Casimir bounds for Fe₈Mn₄ as a ring of 4 diamonds

Sites 1, 4, 7, 10 are Mn²⁺ (s = 5/2); sites 2, 3, 5, 6, 8, 9, 11, 12 are Fe³⁺ (s = 5/2). H = Σ J Sᵢ·Sⱼ over 20 bonds (model values, cm⁻¹):
J = 20 on 1–2, 1–3, 1–11, 1–12, 2–4, 3–4, 4–5, 4–6, 5–7, 6–7, 7–8, 7–9, 8–10, 9–10, 10–11, 10–12
J = 10 on 2–3, 5–6, 8–9, 11–12
Bound E₀, the lowest of its 2.2×10⁹ energies, by splitting H into solvable pieces.

Bounds are rounded outwards (lower ones down, upper ones up). Gaps, the slack and its shares come from the printed numbers.

If H is a sum of pieces, E₀ is at least the sum of their lowest eigenvalues. S(A) sums the spins on the sites A, so S(A)² = Σ s(s+1) + 2Σ Sᵢ·Sⱼ. Two such spins of sizes a and b, coupled to c (written a ⊗ b → c), have S(A)·S(B) = [c(c+1) − a(a+1) − b(b+1)]/2. Images are under the 128 symmetries generated by (11 12), (5 6), (8 9), (2 3), (2 11)(3 12)(4 10)(5 8)(6 9) and (1 4)(5 11)(6 12)(7 10).

Minimizing each bond, E₀ ≥ −16×20×(5/2)×(5/2 + 1) − 4×10×(5/2)×(5/2 + 1) = −3150. That would need S₁·S(2,3,11,12) = −4×8.75 = −35, below its minimum −27.5.

A star is a site with some of its neighbours. A linear program shares the couplings among stars:
  15 S₁·S(2,3,11,12) ≥ −15×(5/2)×(10 + 1) = −412.5; likewise S₄·S(2,3,5,6), S₇·S(5,6,8,9) and S₁₀·S(8,9,11,12)
  5 S₂·S(1,3,4) ≥ −5×(5/2)×(15/2 + 1) = −106.25 [8 images]
Pairs in several pieces get their full J: 15 + 5 = 20 on 1–2; 2×5 = 10 on 2–3 (and pairs equivalent by symmetry). So E₀ ≥ −4×412.5 − 8×106.25 = −2500. No weights do better: ⟨Sᵢ·Sⱼ⟩ = −6.875 on 1–2, 1–3, 1–11, 1–12, 2–4, 3–4, 4–5, 4–6, 5–7, 6–7, 7–8, 7–9, 8–10, 9–10, 10–11, 10–12; −7.5 on 2–3, 5–6, 8–9, 11–12 obeys all such inequalities at this energy. But it makes S(1,2,3)² = 26.25 + 2×(−2×6.875 − 7.5) = −16.25, below its minimum 0.75.

Adding triangles:
  15 S₁·S(2,3,11,12) ≥ −15×(5/2)×(10 + 1) = −412.5; likewise S₄·S(2,3,5,6), S₇·S(5,6,8,9) and S₁₀·S(8,9,11,12)
  2.5 S(1,2,3)² ≥ 2.5×(1/2)×(3/2) = 1.875 [8 images]
Pairs in several pieces get their full J: 15 + 5 = 20 on 1–2; 2×5 = 10 on 2–3 (and pairs equivalent by symmetry). Subtract the squares' s(s+1) terms, 60×8.75 = 525. So E₀ ≥ −4×412.5 + 8×1.875 − 525 = −2160. Bicliques such as S(1,4)·S(2,3) gain nothing.

S(A)², S(B)² and S(A)·S(B) commute, so mixed pieces are solvable too, bonded or not:
  20 S₁·S(2,3,11,12) + 2.5 S(2,3,11,12)² is least at 5/2 ⊗ 10 → 15/2: 20×(−27.5) + 2.5×110 = −275 [4 images]
  −5 S₂·S₅ ≥ −5×(5/2)×(5/2) = −31.25 [16 images]
Pairs in several pieces get their full J: 2×5 = 10 on 2–3; 5 − 5 = 0 on 2–5 (and pairs equivalent by symmetry). Subtract the squares' s(s+1) terms, 40×8.75 = 350. So E₀ ≥ −4×275 − 16×31.25 − 350 = −1950.

Any state's mean energy bounds E₀ from above. A collinear state with 2, 3, 5, 6, 8, 9, 11, 12 down frustrates 2–3, 5–6, 8–9, 11–12 and gives −16×125 + 4×62.5 = −1750. In a coupled state Sᵢ acts as gᵢS(A) (projection theorem), with g = 1 at first. Joining A to B adds the energy K times the product S(A)·S(B), where K = Σ J gᵢgⱼ over the bonds between them:
  Align S(1,7) to 5: g = 1/2.
  Align S(2,3,5,6) to 10: g = 1/4, inner bonds 2×10×6.25 = 125.
  Align S(8,9,11,12) to 10: g = 1/4, inner bonds 2×10×6.25 = 125.
  S(2,3,5,6) with S₄, 10 ⊗ 5/2 → 15/2: product (63.75 − 110 − 8.75)/2 = −27.5, K = 4×20×(1/4) = 20, energy −550; g scales by (110 − 27.5)/63.75 = 22/17 and −5/17.
  S(8,9,11,12) with S₁₀, 10 ⊗ 5/2 → 15/2: product (63.75 − 110 − 8.75)/2 = −27.5, K = 4×20×(1/4) = 20, energy −550; g scales by (110 − 27.5)/63.75 = 22/17 and −5/17.
  S(2…6) with S(8…12), 15/2 ⊗ 15/2 → 15: product (240 − 63.75 − 63.75)/2 = 56.25, K = 0, energy 0; g scales by 1/2 and 1/2.
  S(1,7) with S(2…6,8…12), 5 ⊗ 15 → 10: product (110 − 30 − 240)/2 = −80, K = 8×20×(11/68)×(1/2) = 220/17, energy −17600/17.
So E₀ ≤ 2×125 − 2×550 − 17600/17 = −32050/17, with S = 10.

method | certified E₀ | relative gap to −1927.9
20 bonds | ≥ −3150.0 | 63%
+ 76 stars | ≥ −2500.0 | 30%
+ 8 triangles | ≥ −2160.0 | 12%
+ 4 bicliques | ≥ −2160.0 | 12%
20 pieces as above | ≥ −1950.0 | 1.1%
SDP, ⟨O†O⟩ ≥ 0 for O linear in the spins (7 moments, <0.1 s) | ≥ −2450.1 | 27%
SDP, O quadratic (109 moments, 0.2 s) | ≥ −1929.4 | 0.078%
collinear | ≤ −1750.0 | 9.2%
coupled | ≤ −1885.2 | 2.2%
matrix-product state (80 multiplets kept, S = 10, 8 s) | ≤ −1927.9 | 0

Uncertified ⟨Sᵢ·Sⱼ⟩, averaged over images, in the matrix-product state (coupled state in brackets): −6.81 (−6.67) on 1–2, 6.25 (6.25) on 2–3. The last split's slack, −1927.9 + 1950 = 22.1, divides among its pieces by how far their means in that state (from unrounded correlations) exceed their minima:
piece | mean | minimum | share with images
−5 S₂·S₅ | −30.23 | −31.25 | 74%
20 S₁·S(2,3,11,12) + 2.5 S(2,3,11,12)² | −273.56 | −275 | 26%